Band bottom of a tetragonal array of quantum dots with space group P4/nmm

A particle in the infinite continuum has H = −∇²/(4π²) + V. The cell is spanned by perpendicular vectors of lengths 1, 1 and 1.5. With centres in fractional coordinates, V = −2 in balls of radius 0.25 centred at (1/4, 1/4, 0.6) and (3/4, 3/4, 0.4); and V = 0 elsewhere. Bound its least energy E₀.

Bounds are rounded outwards (lower ones down, upper ones up), and each term in a sum's upper bound is rounded up. Percentage widths come from the printed numbers.

The balls fill f = 2×(4π/3)×0.25³/1.5 ≈ 0.087266 of the cell. So ⟨V⟩ ≈ −0.17453, its variance is σ² ≈ 0.3186, and −2 ≤ E₀ ≤ −0.174. Wave vectors are listed in the reciprocal basis, so exp(2πi G·r) is periodic for integers G = (h, j, l), and |G|² = h² + j² + (4/9)l². The ground state is periodic, and every wave but the constant has kinetic energy t = |G|² ≥ 4/9. Temple's bound fails, since 4/9 − 2 doesn't exceed ⟨V⟩. Capping all those t at 4/9 lowers H to 4/9 + V minus 4/9 times the projector on the constant. So E is a lower bound if 4/9 + V − E is positive, with harmonic mean at least 4/9. At E = −1.604 that mean is 1/(0.087266/(4/9 − 0.396) + 0.912734/(4/9 + 1.604)) ≈ 0.4451.

The Fourier coefficients are V(G) = V f F S, where F = 3(sin x − x cos x)/x³ at x = 2π|G| × radius, and S is the mean of exp(−2πi G·r) over the centres. Let w sum |V(G)|² over a set of equivalent G, so that by Parseval the w total σ². Among the first shells, it vanishes for (1, 0, 0). Off the constant, H ≥ t − 2, so by the Schur complement any E below −14/9 with Σ w/(t − 2 − E) ≤ ⟨V⟩ − E is a lower bound. Try E = −1.581, with F and w calculated from unrounded values:

G | count | t | x | F | S | w | w/(t − 0.419) ≤
(0, 0, 1) | 2 | 4/9 | 1.05 | 0.895 | −0.809 | 0.031908 | 1.2541
(1, 0, 1) | 8 | 13/9 | 1.89 | 0.686 | 0.588 | 0.03963 | 0.0387
(0, 0, 2) | 2 | 16/9 | 2.09 | 0.625 | 0.309 | 0.00227 | 0.0017
(1, 1, 0) | 4 | 2 | 2.22 | 0.586 | −1 | 0.04184 | 0.0265
(1, 1, 1) | 8 | 22/9 | 2.46 | 0.513 | 0.809 | 0.04201 | 0.0208
(1, 0, 2) | 8 | 25/9 | 2.62 | 0.463 | −0.951 | 0.04718 | 0.0201
(1, 1, 2) | 8 | 34/9 | 3.05 | 0.330 | −0.309 | 0.00253 | 0.0008

The remaining 0.11123, or 35% of σ², has t ≥ 4 and adds at most 0.0311. The total, 1.3938, is under ⟨V⟩ − E ≥ 1.4064, so E₀ ≥ −1.581, which beats −1.604.

In real space, cut out a ball of radius 0.384 around each dot, with a free (Neumann) wall, which can only lower the energy. These don't overlap, and H ≥ 0 between them. At E = −0.769 the radial solution sin(qr)/r has q ≈ 6.971, no node, and u′/u ≈ −5.21 at r = 0.25. The outer solution, with decay rate 5.510 and no slope at the wall, has the lower value −5.22 there. Joined, they make a positive u with Hu ≥ Eu, so E₀ ≥ −0.769, which is better than −1.581.

Now keep all waves below t = Λ, and write [g] for a function's matrix in them. Schur's bound subtracts ([V²] − [V]²)/(Λ − 2 − E) from [V]. Capping the kinetic energy at Λ replaces [V] by [1/(Λ + V − E)]⁻¹ − Λ + E, since a positive g is at least [1/g]⁻¹. Either way, E is a lower bound if t plus that matrix has no eigenvalue below E.

waves | Λ | Ritz (upper) | Schur | capped | width/(⟨V⟩ − E₀) | time
1 | 4/9 | −0.17 | −1.76 | −1.61 | 424% | 3 ms
17 | 2 | −0.28 | −0.98 | −0.76 | 141% | 3 ms
45 | 4 | −0.45 | −0.65 | −0.58 | 38% | 5 ms
145 | 76/9 | −0.508 | −0.539 | −0.535 | 7.9% | 24 ms
375 | 16 | −0.511 | −0.524 | −0.523 | 3.5% | 0.2 s
1009 | 265/9 | −0.5142 | −0.5186 | −0.5185 | 1.3% | 2.3 s

So −0.5185 ≤ E₀ ≤ −0.5142. The table's percentages take ⟨V⟩ − E₀ as 0.33967. From 145 waves on, the width falls about as Λ^−1.5. The Ritz state has kinetic energy 0.48, and 50% of its weight in the balls, which fill 8.7%.

Second-order perturbation theory has Σw/t ≈ 0.0718 + 0.0274 + 0.0013 + 0.0209 + 0.0172 + 0.0170 + 0.0007, plus at most 0.0279. Its energy, in [−0.359, −0.330], is provably too high.

At other strengths:

V scaled by | ⟨V⟩ | capped, one wave | E₀ from 375 waves
−1 | 0.175 | 0.032 | [0.0849, 0.0862]
0.25 | −0.044 | −0.170 | [−0.0567, −0.0563]
1 | −0.175 | −1.604 | [−0.523, −0.511]
4 | −0.698 | −7.597 | [−5.47, −5.35]